The transverse-field Ising model on a sawtooth chain of 7 triangles, at Γ = 1

With Pauli matrices on 15 sites, H = C − Γ Σ Xᵢ and C = Σ J ZᵢZⱼ over 21 bonds:
J = 2 on 1–2, 1–3, 4–5, 6–7, 7–8, 8–9, 9–10, 11–12, 13–15, 14–15
J = 1 on 2–3, 5–7, 7–9, 9–11, 13–14
J = −1 on 3–4, 3–5, 5–6, 10–11, 11–13, 12–13
Bound the lowest energy E₀.

Bounds are rounded outwards (lower ones down, upper ones up), and the values g(b) are rounded down before they are summed. Errors come from the printed bounds.

C is least, −21, in 8 configurations, such as {2,3,5,6,8,10,11,13,14} down, which frustrates 2–3, 3–4, 7–9, 12–13, 13–14. So −21 − 15×1 = −36 ≤ E₀ ≤ −21. Give each site half of its bonds' energy, of size at most ½Σ|J|. Xᵢ anticommutes with that, so E₀ ≥ −6×√(1² + 1.5²) − 3×√(1² + 2²) − 4×√(1² + 2.5²) − 2×√(1² + 3²) ≥ −34.620. That ignores frustration. Sharing out only 0.45C, and bounding the rest by C's minimum, E₀ ≥ −0.55×21 − 6×√(1² + 0.675²) − 3×√(1² + 0.9²) − 4×√(1² + 1.125²) − 2×√(1² + 1.35²) ≥ −32.206.

No off-diagonal element is positive, so E₀ ≥ min Hψ/ψ over configurations, for any ψ > 0 (Barta). Take ψ = r^(C/2) with r = 0.72. If flipping site i raises C by 2bᵢ, then Hψ/ψ = Σ g(bᵢ) with g(b) = −b/2 − 0.72ᵇ, which is at least −3.14 at b = 6, −2.694 at 5, −2.269 at 4, −1.874 at 3, −1.519 at 2, −1.22 at 1, −1 at 0, −0.889 at −1, −0.93 at −2, −1.18 at −3, −1.722 at −4, −2.669 at −5, −4.179 at −6. The worst configuration at 8 of the 25 values of C:
C | configurations | down spins of the worst | Hψ/ψ
−21 | 8 | {2,3,5,6,8,10,11,13,14} | 2g(5) + 5g(4) + 2g(3) + 6g(1) ≥ −27.801
−19 | 56 | {2,3,5,6,8,10,11,13} | 2g(5) + 4g(4) + 3g(3) + 4g(1) + g(0) + g(−1) ≥ −26.855
−17 | 162 | {3,5,6,8,10,11,13} | 2g(5) + 3g(4) + 4g(3) + 2g(1) + 2g(0) + 2g(−1) ≥ −25.909
−5 | 3296 | {4,7,9,12} | 2g(5) + 3g(4) + 2g(3) + 2g(1) + 4g(−3) + 2g(−4) ≥ −26.547
3 | 3416 | {2…14} | 2g(4) + 2g(3) + 2g(1) + 6g(−1) + g(−4) + 2g(−6) ≥ −26.14
11 | 912 | {1,2,3,7,9,11,12} | 2g(4) + g(3) + g(2) + g(1) + g(−1) + 4g(−3) + 2g(−4) + 3g(−5) ≥ −26.211
13 | 712 | {1,5…12} | g(4) + g(3) + 3g(1) + 2g(−1) + 3g(−3) + 2g(−4) + g(−5) + 2g(−6) ≥ −27.592
27 | 8 | {4…12} | 2g(−1) + 6g(−3) + 3g(−4) + 2g(−5) + 2g(−6) ≥ −27.72
The other 17 values of C give at least −27.464, so Barta's bound is E₀ ≥ −27.801.

The eigenvector certifies −25.20042 ≤ E₀ ≤ −25.20041. It has mean X ≈ 0.52, and weight ≈ 0.26 on the 8 minima of C. Optimized Barta and Rayleigh bounds, with sizes counted after symmetry, and errors from that upper end relative to the 4.20041 that it gains below −21:
  log ψ ∝ C (1 parameter): −27.793 (62%) and −24.380 (20%)
  a weight per bond (11 parameters, 0.2 s): −26.063 (21%) and −24.837 (8.7%)
  + ZᵢZⱼ at distance 2 (23 parameters, 1 s): −25.509 (7.3%) and −25.112 (2.1%)
  + all ZᵢZⱼ (56 parameters, 4 s): −25.448 (5.9%) and −25.152 (1.2%)
  + any function of each bᵢ (65 parameters, 8 s): −25.341 (3.3%) and −25.179 (0.51%)
Minimizing ⟨H⟩ subject only to ⟨O†O⟩ ≥ 0 needs no enumeration. It gives −26.011 (19%; 176 moments) with O spanned by 1 and single Paulis, −25.956 (18%; 400 moments, 0.1 s) with bond ZZ too and −25.223 (0.54%; 2773 moments, 6 s) with all bond strings.

The two simple lower bounds at other fields, each retuned, with wC shared out among the sites and the rest bounded by C's minimum:
Γ | w | anticommutation ≥ | r | Barta ≥ | E₀ ≤
0.25 | 0.1 | −23.81 | 0.56 | −22.08 | −21.26
3 | 1 | −55.05 | 0.8623 | −51.53 | −48.87
10 | 1 | −153.38 | 0.9524 | −152.30 | −151.23